A sum of squares for a multi-spin Ising model in a transverse field on an infinite decorated chain of four sites per cell

Each site has a spin ½ with Pauli matrices X, Y, Z, and a string is a product of these. H is the sum of h over all shifts of the site numbers by multiples of 4. Enclose the ground-state energy per cell, e₀, for
  (a) h = Z₁Z₃Z₆ + Z₃Z₆Z₇Z₈ − X₁ − X₂ − X₃ − X₄
  (b) h = Z₁Z₃Z₆ + Z₃Z₆Z₇Z₈ − 4X₁ − 4X₂ − 4X₃ − 4X₄

Bounds are rounded outwards (lower ones down, upper ones up). Unless stated otherwise, percentages come from the rounded numbers as printed.

(a) Giving each term its own lowest eigenvalue, e₀ ≥ −6. The aim is to write the energy as a constant plus squares A†A, whose means cannot be negative. H is unchanged by shifts. Average the ground state over them, and write ≃ between operators that then have equal means. In A†A, two strings with real coefficients leave a cross term only if they commute, and a relative factor i reverses that. Take
  A₁ = 6 + 2Z₁Z₃Z₆ − 5X₁
    A₁² = 65 + 24Z₁Z₃Z₆ − 60X₁
  A₂ = 8 + 3Z₁Z₃Z₆ + 2Z₃Z₆Z₇Z₈ − 2X₃ − 5X₆
    A₂² = 106 + 48Z₁Z₃Z₆ + 32Z₃Z₆Z₇Z₈ − 32X₃ − 80X₆ + 12Z₁Z₇Z₈ + 20X₃X₆ ≃ 106 + 48Z₁Z₃Z₆ + 32Z₃Z₆Z₇Z₈ − 32X₃ − 80X₂ + 12Z₁Z₇Z₈ + 20X₃X₆
  A₃ = 10 + 3Z₃Z₆Z₇Z₈ − 3X₇ − 6X₈ − Z₁Z₇Z₈
    A₃² = 155 + 60Z₃Z₆Z₇Z₈ − 60X₇ − 120X₈ − 20Z₁Z₇Z₈ − 6Z₁Z₃Z₆ + 36X₇X₈ ≃ 155 + 60Z₃Z₆Z₇Z₈ − 60X₃ − 120X₄ − 20Z₁Z₇Z₈ − 6Z₁Z₃Z₆ + 36X₃X₄
  A₄ = 6X₃ − 6X₄ − iZ₁Y₃Z₆ − 2iY₃Z₆Z₇Z₈
    A₄†A₄ = 77 − 72X₃X₄ + 12Z₁Z₃Z₆ + 24Z₃Z₆Z₇Z₈ + 4Z₁Z₇Z₈
Let W = 4A₁² + 3A₂² + 2A₃² + A₄†A₄, and compare it with the energy term by term:
operator | coefficient in W | in 240h
Z₁Z₃Z₆ | 4·24 + 3·48 + 2·(−6) + 12 = 240 | 240
Z₃Z₆Z₇Z₈ | 3·32 + 2·60 + 24 = 240 | 240
X₁ | 4·(−60) = −240 | −240
X₂ | 3·(−80) = −240 | −240
X₃ | 3·(−32) + 2·(−60) = −216 | −240
X₄ | 2·(−120) = −240 | −240
Z₁Z₇Z₈ | 3·12 + 2·(−20) + 4 = 0 | 0
X₃X₆ | 3·20 = 60 | 0
X₃X₄ | 2·36 − 72 = 0 | 0
1 | 4·65 + 3·106 + 2·155 + 77 = 965 | 0
So 240h ≃ W − 965 − 24X₃ − 60X₃X₆. As ⟨W⟩ ≥ 0 and no string's mean exceeds 1 in size, e₀ ≥ (−965 − 24 − 60)/240 = −1049/240 ≥ −4.3709.

For an upper bound, start from the state with X₁ = X₂ = X₃ = X₄ = 1, repeated every four sites. With c = cos θ and s = sin θ, U = exp(iθG/2) has U†PU = cP + i·sPG if P anticommutes with G. Apply U, with all its repeats, in turn for
  G = Z₁Y₃Z₆, c₁ = 24/25, s₁ = −7/25
  G = Z₃Z₆Z₇Y₈, c₂ = 24/25, s₂ = −7/25
Only products of the fixed strings have nonzero means in the starting state, so ⟨Z₁Z₃Z₆⟩ = s₁ = −7/25, ⟨Z₃Z₆Z₇Z₈⟩ = s₂ = −7/25, ⟨X₁⟩ = c₁ = 24/25, ⟨X₂⟩ = c₁c₂ = 576/625, ⟨X₃⟩ = c₁c₂² = 13824/15625, ⟨X₄⟩ = c₂ = 24/25. This gives ⟨h⟩ = −7/25 − 7/25 − 24/25 − 576/625 − 13824/15625 − 24/25 ≤ −4.2863.

Hence −4.3709 ≤ e₀ ≤ −4.2863, a gap of 2.0% of the trial energy's depth below the spectrum's mean (at 0). A ring of 12 sites gives −4.297 (uncertified). Of the unrounded lower bound's slack in that ring, in shares rounded to add up, the squares in turn hold 12%, 19%, 32%, 8%, and the leftover terms 29%.

(b) Term by term, e₀ ≥ −18. Average as before. Take
  A₁ = 8 + Z₁Z₃Z₆ + Z₃Z₆Z₇Z₈ − 4X₃ − 4X₆
    A₁² = 98 + 16Z₁Z₃Z₆ + 16Z₃Z₆Z₇Z₈ − 64X₃ − 64X₆ + 2Z₁Z₇Z₈ + 32X₃X₆ ≃ 98 + 16Z₁Z₃Z₆ + 16Z₃Z₆Z₇Z₈ − 64X₃ − 64X₂ + 2Z₁Z₇Z₈ + 32X₃X₆
  A₂ = 5Z₁Z₃Z₆ − Z₃Z₆Z₇Z₈ − 5iY₁Z₃Z₆
    A₂†A₂ = 51 − 10Z₁Z₇Z₈ − 50X₁
Let W = 5A₁² + A₂†A₂:
operator | in W | in 80h
Z₁Z₃Z₆ | 5·16 = 80 | 80
Z₃Z₆Z₇Z₈ | 5·16 = 80 | 80
X₁ | −50 | −320
X₂ | 5·(−64) = −320 | −320
X₃ | 5·(−64) = −320 | −320
X₄ | 0 | −320
Z₁Z₇Z₈ | 5·2 − 10 = 0 | 0
X₃X₆ | 5·32 = 160 | 0
1 | 5·98 + 51 = 541 | 0
So 80h ≃ W − 541 − 270X₁ − 320X₄ − 160X₃X₆. Thus e₀ ≥ (−541 − 270 − 320 − 160)/80 = −16.1375.

For an upper bound, take the state with X₁ = X₂ = X₃ = X₄ = 1, repeated every four sites. Only products of the fixed strings have nonzero means, so ⟨Z₁Z₃Z₆⟩ = ⟨Z₃Z₆Z₇Z₈⟩ = 0. This gives ⟨h⟩ = −4 − 4 − 4 − 4 = −16.

Hence −16.1375 ≤ e₀ ≤ −16, a gap of 0.86% of the trial energy's depth below the spectrum's mean (at 0). A ring of 12 sites gives −16.073. The squares hold 42%, 21%, and the leftover terms 37%.